Weighted Anderson clusters for the spin-(½, 1) Heisenberg zigzag ladder with unequal legs

Each cell n ∈ ℤ has spins aₙ and bₙ of lengths ½ and 1 (ħ = 1), and

H = Σₙ [aₙ·bₙ + bₙ·aₙ₊₁ − 0.5 aₙ·aₙ₊₁ + 0.5 bₙ·bₙ₊₁].

Bound the ground-state energy per cell, e, by sharing each coupling among its copies in a finite cluster, equally and then optimally.

Gaps come from the printed, rounded bounds.

If the translates of K add up to H, then e is at least K's lowest level. All bounds are verified and rounded outwards. On the consecutive sites a₁, b₁, a₂, b₂ (written a₁…b₂), equal shares give

K = (1/2) (a₁·b₁ + a₂·b₂ + b₁·b₂) + b₁·a₂ − (1/2) a₁·a₂.

For total spin 1, with a₁ + b₁ and a₁ + b₁ + a₂ of lengths (½, 0), (½, 1), (3/2, 1) or (3/2, 2), the matrix is [[−13/8, −√2/12, 1/3, 0], [−√2/12, −17/24, 5√2/12, √10/12], [1/3, 5√2/12, −2/3, √5/24], [0, √10/12, √5/24, −1/2]]. The sectors of K begin at −1.625 for total spin 0 (2 multiplets), −1.8242 for 1 (4), −0.694 for 2 (3) and 1.375 for 3 (1). The lowest is a root of 512λ³ + 1216λ² + 504λ − 19. So e ≥ −1.825.

The lowest multiplet has ⟨a₁·b₁⟩ = −0.75 and ⟨a₂·b₂⟩ = 0.39. To first order, moving part of a positive coupling to a copy with a higher mean raises the level. Optimizing and rounding gives

K = a₂·b₂ + b₁·a₂ − 0.5 a₁·a₂ + 0.5 b₁·b₂.

For total spin 0, with a₁ + b₁ of length ½ or 3/2, the matrix is [[−31/24, √2/3], [√2/3, −23/24]]. The sectors of K begin at −1.625 for total spin 0, −1.491 for 1, −0.948 for 2 and 1.375 for 3. So e ≥ −1.625.

Matrix-product states of bond dimension χ give e ≤ −1.217 (χ = 2), −1.309 (χ = 4), −1.325 (χ = 8), −1.333 (χ = 16) and −1.335 (χ = 32 to 48). For 9 of the 15 clusters tried, picked by their results, the table has the lower bound with equal shares, that level's total spin, and the bound with optimized shares. A gap is the distance to −1.335 as a fraction of |e| ≈ 1.335.

cluster | spins | states | equal shares | total spin | gap | optimized | gap | time
a₁…b₂ | 4 | 36 | −1.825 | 1 | 37% | −1.625 | 22% | 0.01 s
b₁…b₃ | 5 | 108 | −1.425 | 1 | 6.7% | −1.421 | 6.4% | 0.01 s
a₁…b₃ | 6 | 216 | −1.662 | ½ | 24% | −1.412 | 5.8% | 0.04 s
b₁…b₄ | 7 | 648 | −1.422 | ½ | 6.5% | −1.392 | 4.3% | 0.05 s
a₁…b₄ | 8 | 1296 | −1.534 | 1 | 15% | −1.392 | 4.3% | 0.2 s
a₁…a₅ | 9 | 2592 | −1.557 | ½ | 17% | −1.386 | 3.8% | 0.1 s
b₁…b₅ | 9 | 3888 | −1.391 | 0 | 4.2% | −1.367 | 2.4% | 0.2 s
a₁…b₅ | 10 | 7776 | −1.509 | ½ | 13% | −1.367 | 2.4% | 0.7 s
a₁…a₆ | 11 | 15552 | −1.534 | 0 | 15% | −1.364 | 2.2% | 2 s

So −1.364 ≤ e ≤ −1.335. The lower bound comes from the row a₁…a₆, by a separate certificate that is not printed. The cluster a₁…a₅, which cuts b₀·a₁, a₀·a₁, b₀·b₁ on the left and a₅·b₅, a₅·a₆, b₄·b₅ on the right, leaves an optimized gap of 0.051, which is 1.6 times the 0.032 of b₁…b₅, which cuts a₁·b₁, a₁·a₂, b₀·b₁ on the left and b₅·a₆, a₅·a₆, b₅·b₆ on the right. On a₁…a₅ optimizing gains 0.171. With the rest kept equal, reweighting aₙ·bₙ and bₙ·aₙ₊₁ alone recovers 86% of the unrounded gain; aₙ·aₙ₊₁ alone, 2%; bₙ·bₙ₊₁ alone, 2% (separate gains need not add up).

On a₁…a₆, the rounded shares below, listed from left to right, prove e ≥ −1.367. This cluster's −1.364 in the table above uses the shares before rounding. At the optimum, some state of the lowest level gives all copies of a term one mean. The means are uncertified.

term | copies' means at equal shares | new shares | common mean at the optimum | trial state
aₙ·bₙ | −0.95, −0.43, −0.36, −0.54, −0.51 | 0, 0.18, 0.35, 0.34, 0.13 | −0.493 | −0.486
bₙ·aₙ₊₁ | −0.51, −0.54, −0.36, −0.43, −0.95 | 0.13, 0.34, 0.35, 0.18, 0 | −0.493 | −0.486
aₙ·aₙ₊₁ | 0.17, 0.22, 0.13, 0.22, 0.17 | −0.05, −0.12, −0.16, −0.12, −0.05 | 0.179 | 0.176
bₙ·bₙ₊₁ | −0.59, −0.74, −0.74, −0.59 | 0.08, 0.17, 0.17, 0.08 | −0.577 | −0.550

Periodic rings have the uncertified energies per cell −1.3907 for 4 cells (below [−1.364, −1.335]), −1.3318 for 5 (above) and −1.3578 for 6 (inside).

With coupling J on bₙ·bₙ₊₁, the cluster a₁…b₂ has these rounded best shares. The upper bounds use χ ≤ 16.

J | equal-share bound | shares of aₙ·bₙ | e ≥ | e ≤
0.25 | −1.650 | 0, 1 | −1.375 | −1.332
0.75 | −2.156 | 0, 1 | −1.875 | −1.497
1 | −2.543 | 0, 1 | −2.125 | −1.729
1.5 | −3.405 | 0, 1 | −3.125 | −2.325